The saturation field of the spin-3/2 Heisenberg J₁–J₂ chain with single-ion anisotropy

Each site n ∈ ℤ has a spin Sₙ of length 3/2 (ħ = 1), and

H = H₀ − h Sᶻ_total, with H₀ = Σₙ [Sₙ·Sₙ₊₁ + 0.5 Sₙ·Sₙ₊₂ + (Sᶻₙ)²].

Bracket h_sat, the least h at which the polarized state is a ground state.

Bounds are rounded outwards (lower ones down, upper ones up), sometimes with a tiny safety margin.

The polarized state has ⟨H₀⟩ = 2 × 9/4 + 0.5 × 9/4 = 5.625 per site. A magnon (one spin lowered by a step) of momentum k costs h + T(k), with T(k) = −6.5 + 3 cos k + 1.5 cos 2k.

With u = cos k, h + T = h + 3u² + 3u − 8. This is h − 2 at k = 0 and h − 8 at k = π. Over all k, the largest root in h occurs at cos k = −1/2. Below it a magnon lowers the energy, so h_sat ≥ h₁ = 8.75, where h + T = 3(u + 0.5)².

For each spin let ν = s − Sᶻ and β = S⁺/√(2s). Then, summing the quadratic form over sites, H = const + β†(h + T)β + V, with

V = Σₙ [νₙνₙ₊₁ + 0.5 νₙνₙ₊₂ + (h − 3.5) νₙ(νₙ − 1)/3].

At h = 8.75, with |A|² = A†A, β†(h + T)β = Σₙ [(1/4) |S⁺ₙ + S⁺ₙ₊₁ + S⁺ₙ₊₂|²]. Every part is nonnegative at h₁, so h_sat = h₁ exactly.

For comparison, H is the sum of the translates of

K = (1/2) (S₁·S₂ + S₂·S₃ + S₁·S₃) + (1/3) [(Sᶻ₁)² + (Sᶻ₂)² + (Sᶻ₃)²] − h[(1/3) (Sᶻ₁ + Sᶻ₂ + Sᶻ₃)],

whose polarized state lies below all its states with 1, 2, 3 and 4 magnons beyond h ≈ 8.75000, 7.657, 6.583 and 5.471 respectively (no larger number needs more than the highest of these), so h_sat ≤ 8.75001.

With coupling g on (Sᶻₙ)², and 2, 3 and 4 magnons kept within spans of only 32, 16 and 10 sites, which can understate or hide their binding:

g | h₁ | reached at | from 2 to 4 magnons | best upper bound on S₁…S₄
−1 | 4.75 | cos k = −1/2 | 4.8255 (N = 3) | 4.8781
0.25 | 7.25 | cos k = −1/2 | not needed | 7.2501
0.5 | 7.75 | cos k = −1/2 | not needed | 7.7501
1.5 | 9.75 | cos k = −1/2 | not needed | 9.7501
2 | 10.75 | cos k = −1/2 | not needed | 10.7501
3 | 12.75 | cos k = −1/2 | not needed | 12.7501